Ground-state bootstrap of a double well coupled to three harmonic modes

On the whole of ℝ⁴, with ħ = 1, H = 0.5p_x² + 0.5p_y² + 0.125p_z² + 0.5p_w² + V and
  V = 0.25(x² − 1)² + 0.5y² + 0.5x²y² + (z − x²)² + 0.5(w − z)².
Bound the ground energy E₀ on both sides.

Bounds, including derived ones, are rounded outwards (lower ones down, upper ones up). Widths and growth factors come from the printed numbers, and keep two significant digits.

Expanded, V = 1.25x⁴ + 0.5x²y² − 2x²z − 0.5x² + 0.5y² + 1.5z² − zw + 0.5w² + 0.25. The ground state is invariant under y → −y and x → −x. The partial derivatives of V are
  V_x = 5x³ + xy² − 4xz − x
  V_y = x²y + y
  V_z = −2x² + 3z − w
  V_w = −z + w
Stationarity, ⟨[H, O]⟩ = 0, gives
  O = xp_x: ⟨p_x²⟩ = 5⟨x⁴⟩ + ⟨x²y²⟩ − 4⟨x²z⟩ − ⟨x²⟩
  O = yp_y: ⟨p_y²⟩ = ⟨x²y²⟩ + ⟨y²⟩
  O = zp_z: ⟨p_z²⟩ = −8⟨x²z⟩ + 12⟨z²⟩ − 4⟨zw⟩
  O = wp_w: ⟨p_w²⟩ = −⟨zw⟩ + ⟨w²⟩
  O = p_z: −2⟨x²⟩ + 3⟨z⟩ − ⟨w⟩ = 0
  O = p_w: −⟨z⟩ + ⟨w⟩ = 0
So E₀ = ⟨ε⟩, with ε = 3.75x⁴ + 1.5x²y² − 5x²z − x² + y² + 3z² − 2zw + w² + 0.25.

Every state has ⟨O†O⟩ ≥ 0, and the ground state also has ⟨O†[H, O]⟩ ≥ 0, as O cannot lower its energy. For O = ∂_x + W, with a polynomial W, these are ⟨P⟩ ≥ 0 and ⟨N⟩ ≥ 0, where
  P = xV_x + W² − W_x, N = ½V_xx − 2WV_x + 0.5W_x² + 0.5W_y² + 0.125W_z² + 0.5W_w², and likewise in the other variables, with their own ⟨p²⟩ from above as the first term of P.

From below:
  O = ∂_x + 0.4x: P₁ = 5x⁴ + x²y² − 4x²z − 0.84x² − 0.4
  O = ∂_y + y: P₂ = x²y² + 2y² − 1
  O = ∂_z + 3.2z − 0.6w − 2.7x²: P₃ = 7.29x⁴ − 25.28x²z + 3.24x²w + 22.24z² − 7.84zw + 0.36w² − 3.2
  O = ∂_w − 0.6z + 0.9w − 0.4x²: P₄ = 0.16x⁴ + 0.48x²z − 0.72x²w + 0.36z² − 2.08zw + 1.81w² − 0.9
  ε − 0.5P₁ − 0.5P₂ − 0.125P₃ − 0.5P₄ = 0.25875x⁴ + 0.5x²y² − 0.08x²z − 0.045x²w − 0.58x² + 0.04z² + 0.02zw + 0.05w² + 1.8
This equals 1.4 + 0.5x²y² + vᵀGv, where the positive pivots of G's Gaussian elimination show that it is a sum of squares:
  v = (w, z, x², 1), G = [0.05, 0.01, −0.0225, 0; 0.01, 0.04, −0.04, 0; −0.0225, −0.04, 0.25875, −0.29; 0, 0, −0.29, 0.4], pivots ≈ 0.050, 0.038, 0.22, 0.0097
Hence E₀ ≥ 1.4.

From above:
  O = ∂_x + 5x: N₅ = −50x⁴ − 10x²y² + 40x²z + 17.5x² + 0.5y² − 2z + 12
  O = ∂_y + 1.8y: N₆ = −3.6x²y² + 0.5x² − 3.6y² + 2.12
  O = ∂_z + 3.4z + 0.1x²: N₇ = 0.4x⁴ + 13x²z + 0.2x²w + 0.02x² − 20.4z² + 6.8zw + 2.945
  O = ∂_w + w: N₈ = 2zw − 2w² + 1
  −ε − 0.085N₅ − 0.29N₆ − 0.16N₇ − 0.53N₈ + 0.14V_z + 0.26V_w = 0.436x⁴ + 0.394x²y² − 0.48x²z − 0.032x²w − 0.9157x² + 0.0015y² + 0.264z² − 0.148zw + 0.06w² + 0.33z + 0.12w − 2.886
This equals −3.5 + 0.0015y² + 0.394x²y² + vᵀGv:
  v = (w, z, x², 1), G = [0.06, −0.074, −0.016, 0.06; −0.074, 0.264, −0.24, 0.165; −0.016, −0.24, 0.436, −0.45785; 0.06, 0.165, −0.45785, 0.614], pivots ≈ 0.060, 0.17, 0.041, 0.058
Hence E₀ ≤ 3.5.

Give weight 1 to x and y and weight 2 to z, w and each momentum. Both conditions, for all O up to a total weight, and stationarity, for products of two such O, form a semidefinite program in the moments. Its least and greatest ⟨H⟩ bound E₀, and its duals are checked exactly. The width between the bounds is relative to the zero-point energy, E₀ − min V ≈ 2.16.

constraints | free moments | lower | upper | width | seconds
⟨V⟩ with position moments only | 14 | 0 | none | — | 0.06
weight 2, without ⟨O†[H, O]⟩ ≥ 0 | 11 | 1.50 | none | — | 0.08
weight 2 (12 operators) | 11 | 1.50 | 3.31 | 0.84 | 0.1
weight 3 (28 operators) | 36 | 2.1521 | 2.244 | 0.043 | 0.3
weight 4 (72 operators) | 87 | 2.158830 | 2.15917 | 1.6×10⁻⁴ | 3
weight 5 (144 operators) | 226 | 2.1588700 | 2.15887138 | 6.4×10⁻⁷ | 51

Trial states give E₀ ≤ 2.236 (Hartree product) and E₀ ≤ 2.1588717 (20 oscillator states a variable). The bootstrap's upper bound passes the first at weight 4.

With constraints left out at weight 4, each bound's distance from the opposite end of the best interval, [2.1588700, 2.15887138], grows by the factor in brackets:

restriction | lower | upper
no product of two momenta | 2.15803 (×20) | 2.1607 (×6.1)
no O above weight 2 mixes variables | 2.126 (×790) | 2.29 (×440)
⟨O†O⟩ only without momenta | 2.00 (×3800) | 2.170 (×37)
no O of weight 4 acts on z | 2.15857 (×7.3) | 2.1644 (×18)
no O of weight 4 acts on w | 2.15874 (×3.2) | 2.1615 (×8.8)

The same constraints bound other means. The further columns are uncertified.

mean of | certified at weight 4 | a loose optimum at weight 2, without ⟨O†[H, O]⟩ ≥ 0 | Hartree product state
z | [0.36148, 0.36176] | 1.18 | 0.34
w | [0.36148, 0.36176] | 1.18 | 0.34
x² | [0.36148, 0.36176] | 1.18 | 0.34
y² | [0.43367, 0.43377] | 0.50 | 0.43
z² | [0.32238, 0.32266] | 1.56 | 0.26
w² | [0.72694, 0.72722] | 1.97 | 0.61
x²y² | [0.14504, 0.14522] | 0 within 10⁻⁴ | 0.15
zw | [0.24904, 0.24932] | 1.49 | 0.11
y²w² | [0.31240, 0.31253] | not fixed | 0.26

The covariance of x² and y² is in [−0.01189, −0.01154], so they are anticorrelated. O = y − 0.08yz − 0.02yw − 0.04x²y has zero mean, ⟨O[H, O]⟩ ≤ 0.4528 and ⟨O²⟩ ≥ 0.3935, so E₁ − E₀ ≤ 1.151 (diagonalization gives 0.532). The variance of y is at least 0.433, so the dipole sum rule makes its polarizability at least 4 × 0.433² ≥ 0.749.